The third electron miniband of a nonpolar GaN/AlGaN superlattice with four layers in 8.5 nm

At zero in-plane momentum, an electron's envelope u(z) has H = −(d/dz) p (d/dz) + V, with p = (38.1/m) meV nm² for a relative mass m. These model layers repeat without end:

layer | material | d (nm) | V (meV) | m
1 | Al0.25Ga0.75N | 0.8 | 400 | 0.23
2 | GaN | 3.5 | 0 | 0.2
3 | Al0.5Ga0.5N | 1.2 | 850 | 0.26
4 | GaN | 3 | 0 | 0.2

Enclose miniband 3 for all Bloch vectors, in meV.

All bounds are rounded outwards (lower ones down, upper ones up). Widths, gaps and percentages come from the printed bounds.

A free (Neumann) cut lets u jump, so it can only lower the levels. A hard (Dirichlet) one forces u = 0, and can only raise them. Neither leaves any dependence on the Bloch vector. Cutting all four interfaces leaves boxes with levels V + p(jπ/d)², from j = 0 if free and j = 1 if hard. Here p ≈ 165.7, 190.5, 146.5, 190.5 and pπ²/d² ≈ 2555, 153.5, 1004, 208.9. Rounded outwards, the free levels start 0, 0, 153, 208 and the hard ones 154, 209, 614, 836.

Cutting through the middles of layers 1 and 3 leaves two wells.

between layers | lowest free levels ≥ | lowest hard levels ≤
1 and 3 | 64.9, 270.9, 623.6 | 97.6, 390.6, 878.6
3 and 1 | 79.2, 333.3 | 124.3, 497.6

Sorted, these put miniband 3 in [270.9, 390.6] and miniband 4 above 333.3, which doesn't separate them.

Each level is certified by a count. A layer's solution with end values u and w gives ⟨H − E⟩ = a(u² + w²) − 2buw, where q = √(|E − V|/p), a = pq cot qd and b = pq/sin qd (hyperbolic if E < V). Adding these forms gives an exact Schur complement, a cyclic matrix in which neighbouring interfaces couple by −b (the last by +b if u is antiperiodic). So the levels below E number Σ ⌊qd/π⌋, over layers with E > V, plus that matrix's negative pivots (Wittrick–Williams).

By Floquet theory the bottom of miniband 3 is the third periodic level. At E = 293.5, with p and q unrounded in the later columns:

layer | E − V | q | qd | a | b
1 | −106.5 | 0.8018 | 0.641 | 234.7155 | 193.5185
2 | 293.5 | 1.2412 | 4.344 | 91.1803 | −253.4277
3 | −556.5 | 1.9488 | 2.339 | 290.9326 | 55.6160
4 | 293.5 | 1.2412 | 3.724 | 359.2349 | −430.0714

From the interface before layer 1, the diagonal is 593.9504, 325.8958, 382.1129, 650.1675 and the corner entry 430.0714. These rounded entries have pivots 594, 263, 138, 0.026, of the same signs as the exact ones, so the count is 2 + 0 = 2 and the bottom is above 293.5.

The top of miniband 3 is the third antiperiodic level. At E = 311.2:

layer | E − V | q | qd | a | b
1 | −88.8 | 0.7322 | 0.586 | 230.221 | 195.683
2 | 311.2 | 1.2781 | 4.473 | 59.316 | −250.603
3 | −538.8 | 1.9175 | 2.301 | 286.684 | 56.857
4 | 311.2 | 1.2781 | 3.834 | 293.349 | −381.231

From the interface before layer 1, the diagonal is 523.570, 289.537, 346.000, 580.033 and the corner entry −381.231. These rounded entries have pivots 524, 216, 55.8, −1.0, of the same signs as the exact ones, so the count is 2 + 1 = 3 and the top is below 311.2.

Bisecting on the same count gives the levels for each choice of cut:

cut at | bottom ≥ | top ≤ | excess over the last row's width | time
every interface | 153 | 614 | 2509% | –
every barrier | 270.9 | 390.6 | 577% | 0.3 s
middle of layer 1 only | 278.0 | 374.6 | 447% | 67 ms on average
middle of layer 2 only | 114 | 351 | 1241% | –
middle of layer 3 only | 292.7 | 312.3 | 11% | –
middle of layer 4 only | 114 | 418 | 1620% | –
no cut | 293.50 | 311.17 | – | 64 ms

The free cut in layer 1 loses about 16 at the bottom. Adding γu² just after it and subtracting γu² just before it changes nothing in the uncut crystal, but makes the bound 288.24 at γ = 36, 293.50 at γ = 72 and 262.57 at γ = 140 meV nm. These γ are chosen from the uncut crystal's edge state, as about half, once and twice its p(du/dz)/u ≈ 71.6 there.

With no cut, the bottom is also at most 293.51 and the top at least 311.16, so the width lies in [17.65, 17.67]. Miniband 2 ends in [112.61, 112.62], so the gap below lies in [180.88, 180.90]. Miniband 4 starts in [417.28, 417.29], so the gap above lies in [106.11, 106.13].